The curvature of the energy in N for the spin-1/2 XXZ model on a Möbius ladder of four rungs

The bonds ⟨ij⟩ are 1–2, 1–5, 1–8, 2–3, 2–6, 3–4, 3–7, 4–5, 4–8, 5–6, 6–7, 7–8. H = Σ J [Δ SᵢᶻSⱼᶻ − SᵢˣSⱼˣ − SᵢʸSⱼʸ], in the sector whose total Sᶻ is N below its maximum. With E(N) the lowest eigenvalue, is G = E(N + 1) + E(N − 1) − 2E(N) positive?
  (a) N = 4; J = 4; Δ = −1/2
  (b) N = 4; J = 4; Δ = 1

Bounds are rounded outwards (lower ones down, upper ones up). Percentages come from the rounded numbers as printed.

(a) Take N = 3. No off-diagonal element is positive, so by Perron–Frobenius some ground state is nonnegative and has every symmetry. Up to the site permutations (1 2 3 4 5 6 7 8) and (1 3)(4 8)(5 7), the amplitudes (with their weights) are ψ₁ on ↓↓↓↑↑↑↑↑ (8), ψ₂ on ↓↓↑↓↑↑↑↑ (16), ψ₃ on ↓↓↑↑↓↑↑↑ (16), ψ₄ on ↓↑↓↑↓↑↑↑ (8), ψ₅ on ↓↑↓↑↑↓↑↑ (8). The weight w counts the configurations that share an amplitude. H is symmetric for the squared norm Σ wψ², and ⟨H⟩ = Σ wψ(Hψ)/Σ wψ². On the amplitudes, H acts as
  (Hψ)₁ = −ψ₁ − 8ψ₂ − 2ψ₅
  (Hψ)₂ = −4ψ₁ − 3ψ₂ − 2ψ₃ − 2ψ₄ − 2ψ₅
  (Hψ)₃ = −2ψ₂ − 5ψ₃ − 2ψ₄ − 2ψ₅
  (Hψ)₄ = −4ψ₂ − 4ψ₃ − ψ₄ − 4ψ₅
  (Hψ)₅ = −2ψ₁ − 4ψ₂ − 4ψ₃ − 4ψ₄ − ψ₅
For any positive ψ, the lowest level is a weighted average of the entry-by-entry ratios Hψ/ψ, as the overlap of ψ with that nonnegative ground state shows. So the least ratio is a lower bound (Barta), while ⟨H⟩ is an upper bound. ψ = (24, 27, 23, 28, 31) gives Hψ = (−302, −341, −287, −352, −391), with ratios of about −12.58, −12.63, −12.48, −12.57, −12.61. The least gives E(3) ≥ −341/27 ≥ −12.6297, and ⟨H⟩ = (−57984 − 147312 − 105616 − 78848 − 96968)/(4608 + 11664 + 8464 + 6272 + 7688) ≤ −12.5782.

Take N = 4. The amplitudes (with their weights) are ψ₁ on ↓↓↓↓↑↑↑↑ (8), ψ₂ on ↓↓↓↑↓↑↑↑ (16), ψ₃ on ↓↓↓↑↑↓↑↑ (8), ψ₄ on ↓↓↑↓↓↑↑↑ (8), ψ₅ on ↓↓↑↓↑↓↑↑ (16), ψ₆ on ↓↓↑↓↑↑↓↑ (8), ψ₇ on ↓↓↑↑↓↓↑↑ (4), ψ₈ on ↓↑↓↑↓↑↓↑ (2). Now
  (Hψ)₁ = −4ψ₁ − 4ψ₂ − 4ψ₆
  (Hψ)₂ = −2ψ₁ − 2ψ₃ − 2ψ₄ − 4ψ₅ − 2ψ₆
  (Hψ)₃ = −4ψ₂ − 4ψ₄ − 4ψ₅
  (Hψ)₄ = −4ψ₂ − 4ψ₃ − 4ψ₅
  (Hψ)₅ = −4ψ₂ − 2ψ₃ − 2ψ₄ + 2ψ₅ − 4ψ₆ − 2ψ₇ − 2ψ₈
  (Hψ)₆ = −4ψ₁ − 4ψ₂ − 8ψ₅
  (Hψ)₇ = −8ψ₅ − 2ψ₇
  (Hψ)₈ = −16ψ₅ + 2ψ₈
ψ = (23, 22, 21, 21, 25, 29, 18, 27) gives Hψ = (−296, −288, −272, −272, −328, −380, −236, −346), with ratios of about −12.87, −13.09, −12.95, −12.95, −13.12, −13.10, −13.11, −12.81. The least gives E(4) ≥ −13.12, and ⟨H⟩ = (−54464 − 101376 − 45696 − 45696 − 131200 − 88160 − 16992 − 18684)/(4232 + 7744 + 3528 + 3528 + 10000 + 6728 + 1296 + 1458) ≤ −13.0411.

Take N = 5. The amplitudes (with their weights) are ψ₁ on ↓↓↓↓↓↑↑↑ (8), ψ₂ on ↓↓↓↓↑↓↑↑ (16), ψ₃ on ↓↓↓↑↓↓↑↑ (16), ψ₄ on ↓↓↓↑↓↑↓↑ (8), ψ₅ on ↓↓↑↓↓↑↓↑ (8). Now
  (Hψ)₁ = −ψ₁ − 8ψ₂ − 2ψ₅
  (Hψ)₂ = −4ψ₁ − 3ψ₂ − 2ψ₃ − 2ψ₄ − 2ψ₅
  (Hψ)₃ = −2ψ₂ − 5ψ₃ − 2ψ₄ − 2ψ₅
  (Hψ)₄ = −4ψ₂ − 4ψ₃ − ψ₄ − 4ψ₅
  (Hψ)₅ = −2ψ₁ − 4ψ₂ − 4ψ₃ − 4ψ₄ − ψ₅
ψ = (24, 27, 23, 28, 31) gives Hψ = (−302, −341, −287, −352, −391), with ratios of about −12.58, −12.63, −12.48, −12.57, −12.61. The least gives E(5) ≥ −341/27 ≥ −12.6297, and ⟨H⟩ = (−57984 − 147312 − 105616 − 78848 − 96968)/(4608 + 11664 + 8464 + 6272 + 7688) ≤ −12.5782.

Hence G ≥ −12.6297 − 12.6297 − 2·(−13.0411) = 0.8228 and G ≤ −12.5782 − 12.5782 − 2·(−13.12) = 1.0836, a range of 28% of the uncertified numerical value 0.927. So G > 0, and at any chemical potential μ strictly between −0.4114 and 0.4114, E − μN is lower at N = 4 than at 3 or 5.

(b) Take N = 3. Up to the site permutations (1 2 3 4 5 6 7 8) and (1 3)(4 8)(5 7), the amplitudes (with their weights) are ψ₁ on ↓↓↓↑↑↑↑↑ (8), ψ₂ on ↓↓↑↓↑↑↑↑ (16), ψ₃ on ↓↓↑↑↓↑↑↑ (16), ψ₄ on ↓↑↓↑↓↑↑↑ (8), ψ₅ on ↓↑↓↑↑↓↑↑ (8). Now
  (Hψ)₁ = 2ψ₁ − 8ψ₂ − 2ψ₅
  (Hψ)₂ = −4ψ₁ − 6ψ₂ − 2ψ₃ − 2ψ₄ − 2ψ₅
  (Hψ)₃ = −2ψ₂ − 2ψ₃ − 2ψ₄ − 2ψ₅
  (Hψ)₄ = −4ψ₂ − 4ψ₃ − 4ψ₄ − 4ψ₅
  (Hψ)₅ = −2ψ₁ − 4ψ₂ − 4ψ₃ − 4ψ₄ − 10ψ₅
ψ = (10, 15, 9, 18, 30) gives Hψ = (−160, −244, −144, −288, −488), with ratios of about −16, −16.27, −16, −16, −16.27. The least gives E(3) ≥ −244/15 ≥ −16.2667, and ⟨H⟩ = (−12800 − 58560 − 20736 − 41472 − 117120)/(800 + 3600 + 1296 + 2592 + 7200) = −3917/242 ≤ −16.1859.

Take N = 4. The amplitudes (with their weights) are ψ₁ on ↓↓↓↓↑↑↑↑ (8), ψ₂ on ↓↓↓↑↓↑↑↑ (16), ψ₃ on ↓↓↓↑↑↓↑↑ (8), ψ₄ on ↓↓↑↓↓↑↑↑ (8), ψ₅ on ↓↓↑↓↑↓↑↑ (16), ψ₆ on ↓↓↑↓↑↑↓↑ (8), ψ₇ on ↓↓↑↑↓↓↑↑ (4), ψ₈ on ↓↑↓↑↓↑↓↑ (2). Now
  (Hψ)₁ = −4ψ₁ − 4ψ₂ − 4ψ₆
  (Hψ)₂ = −2ψ₁ − 2ψ₃ − 2ψ₄ − 4ψ₅ − 2ψ₆
  (Hψ)₃ = −4ψ₂ − 4ψ₄ − 4ψ₅
  (Hψ)₄ = −4ψ₂ − 4ψ₃ − 4ψ₅
  (Hψ)₅ = −4ψ₂ − 2ψ₃ − 2ψ₄ − 4ψ₅ − 4ψ₆ − 2ψ₇ − 2ψ₈
  (Hψ)₆ = −4ψ₁ − 4ψ₂ − 8ψ₅ − 12ψ₆
  (Hψ)₇ = −8ψ₅ + 4ψ₇
  (Hψ)₈ = −16ψ₅ − 4ψ₈
ψ = (14, 12, 9, 9, 20, 39, 7, 22) gives Hψ = (−260, −222, −164, −164, −378, −732, −132, −408), with ratios of about −18.57, −18.5, −18.22, −18.22, −18.9, −18.77, −18.86, −18.55. The least gives E(4) ≥ −189/10 = −18.9, and ⟨H⟩ = (−29120 − 42624 − 11808 − 11808 − 120960 − 228384 − 3696 − 17952)/(1568 + 2304 + 648 + 648 + 6400 + 12168 + 196 + 968) ≤ −18.7289.

Take N = 5. The amplitudes (with their weights) are ψ₁ on ↓↓↓↓↓↑↑↑ (8), ψ₂ on ↓↓↓↓↑↓↑↑ (16), ψ₃ on ↓↓↓↑↓↓↑↑ (16), ψ₄ on ↓↓↓↑↓↑↓↑ (8), ψ₅ on ↓↓↑↓↓↑↓↑ (8). Now
  (Hψ)₁ = 2ψ₁ − 8ψ₂ − 2ψ₅
  (Hψ)₂ = −4ψ₁ − 6ψ₂ − 2ψ₃ − 2ψ₄ − 2ψ₅
  (Hψ)₃ = −2ψ₂ − 2ψ₃ − 2ψ₄ − 2ψ₅
  (Hψ)₄ = −4ψ₂ − 4ψ₃ − 4ψ₄ − 4ψ₅
  (Hψ)₅ = −2ψ₁ − 4ψ₂ − 4ψ₃ − 4ψ₄ − 10ψ₅
ψ = (10, 15, 9, 18, 30) gives Hψ = (−160, −244, −144, −288, −488), with ratios of about −16, −16.27, −16, −16, −16.27. The least gives E(5) ≥ −244/15 ≥ −16.2667, and ⟨H⟩ = (−12800 − 58560 − 20736 − 41472 − 117120)/(800 + 3600 + 1296 + 2592 + 7200) = −3917/242 ≤ −16.1859.

Hence G ≥ −16.2667 − 16.2667 − 2·(−18.7289) = 4.9244 and G ≤ −16.1859 − 16.1859 − 2·(−18.9) = 5.4282, a range of 9.9% of the numerical value 5.088. So G > 0, and at any chemical potential μ strictly between −2.4622 and 2.4622, E − μN is lower at N = 4 than at 3 or 5.